Counting the vibrational levels of ²⁰⁵Tl⁺–⁴⁰Ar

Let ρ = r/(3.3 Å) > 0 be the scaled separation in ²⁰⁵Tl⁺–⁴⁰Ar, and u = 1/ρ. Without rotation, in cm⁻¹,

H = −B d²/dρ² + V, B = 0.04629, V = −1261u⁴ + 3988u⁶ − 14820u⁸ + 18670u¹⁰ − 9061u¹² + 1595u¹⁴.

B belongs to the reduced mass 33.44 daltons. V was fitted to counterpoise-corrected CCSD(T) energies in a diffuse triple-zeta basis from 2.8 to 7.1 Å (rms error 0.07% of the depth), so its coefficients are not the true long-range constants. The rounded numbers define H, whose continuum starts at 0.

Bound the number N of negative eigenvalues, and the scattering length of this model. All claims are about this model, not about experiment.

Bounds on the scattering length, and figures marked "at least" or "at most", are rounded outwards (lower ones down, upper ones up).

The substitution ψ(ρ) = ρφ(u) turns ⟨H⟩/B into ∫(φ′² + qφ²)du, where bound states have φ(0) = 0, and

q = V/(Bu⁴) ≈ −27240 + 86150u² − 320200u⁴ + 403300u⁶ − 195700u⁸ + 34460u¹⁰.

The long tail is now a finite well, since q ≥ 0 beyond u ≈ 1.14835. Bargmann's bound is the integral of u|q| over that well, about 17961.6 − 37454.33 + 122363.2 − 152459.76 + 78059.19 − 15099.91 = 13369.99, so N ≤ 13369.

The curve Au⁶ − Cu⁴ is solvable at zero energy, by u·exp(−√(A/B)u²/2) times Laguerre polynomials, and gains a level each time C/√(AB) passes 3, 7, 11, …. It lies under V for A = 1300 and C = 2242, as 981 + 2688u² − 14820u⁴ + 18670u⁶ − 9061u⁸ + 1595u¹⁰ ≥ 0. Then C/√(AB) = 289.01, so N ≤ 72.

By Sturm's oscillation theorem, N is the number of nodes of the solution of φ″ = qφ that decays into the repulsive wall; it need not vanish at u = 0. Enclose q between staircases and integrate from a point beyond which q ≥ 0. The higher staircase, started with φ = 0, raises H and can only lose nodes. The lower one, started with φ′ = 0, can only gain them. On 4 steps of 0.29, with the phase 0.29√(−q) of each step in units of π:

u | q at most | phase | nodes so far | q at least | phase | nodes so far
1.16 to 0.87 | 2000 | – | 0 | −26300 | 14.97 | 15
0.87 to 0.58 | −21400 | 13.50 | 13 | −26800 | 15.11 | 30
0.58 to 0.29 | −19800 | 12.99 | 26 | −22100 | 13.72 | 44
0.29 to 0 | −22000 | 13.69 | 40 | −27300 | 15.25 | 59

These staircases give 40 ≤ N ≤ 59. Once the two counts agree, no level crosses zero between the staircases, and the scattering length −3.3φ′(0)/φ(0) Å lies between theirs. Starting from u = 1.3:

steps | N | scattering length (Å) | time
16 | 51 to 56 | no bound | 60 ms
64 | 52 to 54 | no bound | 200 ms
256 | 53 | [−1305, 186] | 20 ms
1024 | 53 | [−348, −153] | 80 ms
4096 | 53 | [−267, −221] | 300 ms
16384 | 53 | [−250, −238] | 1.2 s
65536 | 53 | [−245.2, −242.4] | 4.8 s

So ²⁰⁵Tl⁺–⁴⁰Ar has exactly 53 vibrational levels in this model. Bargmann's integral is 252 times that, and the solvable curve has 19 too many. The semiclassical count, the integer part of ∫√(−q)du/π + 1/4 = 53.634, is right. Gribakin and Flambaum's estimate of the length is −544.663 tan 53.1338360π = −243.53 Å, which is not excluded. Some other isotopes, with 65536 steps:

pair | B | semiclassical | N | scattering length (Å)
²⁰³Tl⁺–³⁶Ar | 0.05067 | 51.27 | 51 | [444.1, 447.8]
²⁰⁵Tl⁺–³⁶Ar | 0.05059 | 51.31 | 51 | [341.0, 344.1]
²⁰³Tl⁺–³⁸Ar | 0.0484 | 52.46 | 52 | [70.6, 72.9]
²⁰⁵Tl⁺–³⁸Ar | 0.04833 | 52.50 | 52 | [7.0, 9.3]

Gaps and ratios use the printed bounds unless stated. Intermediate decimals and uncertified values are each rounded from full precision.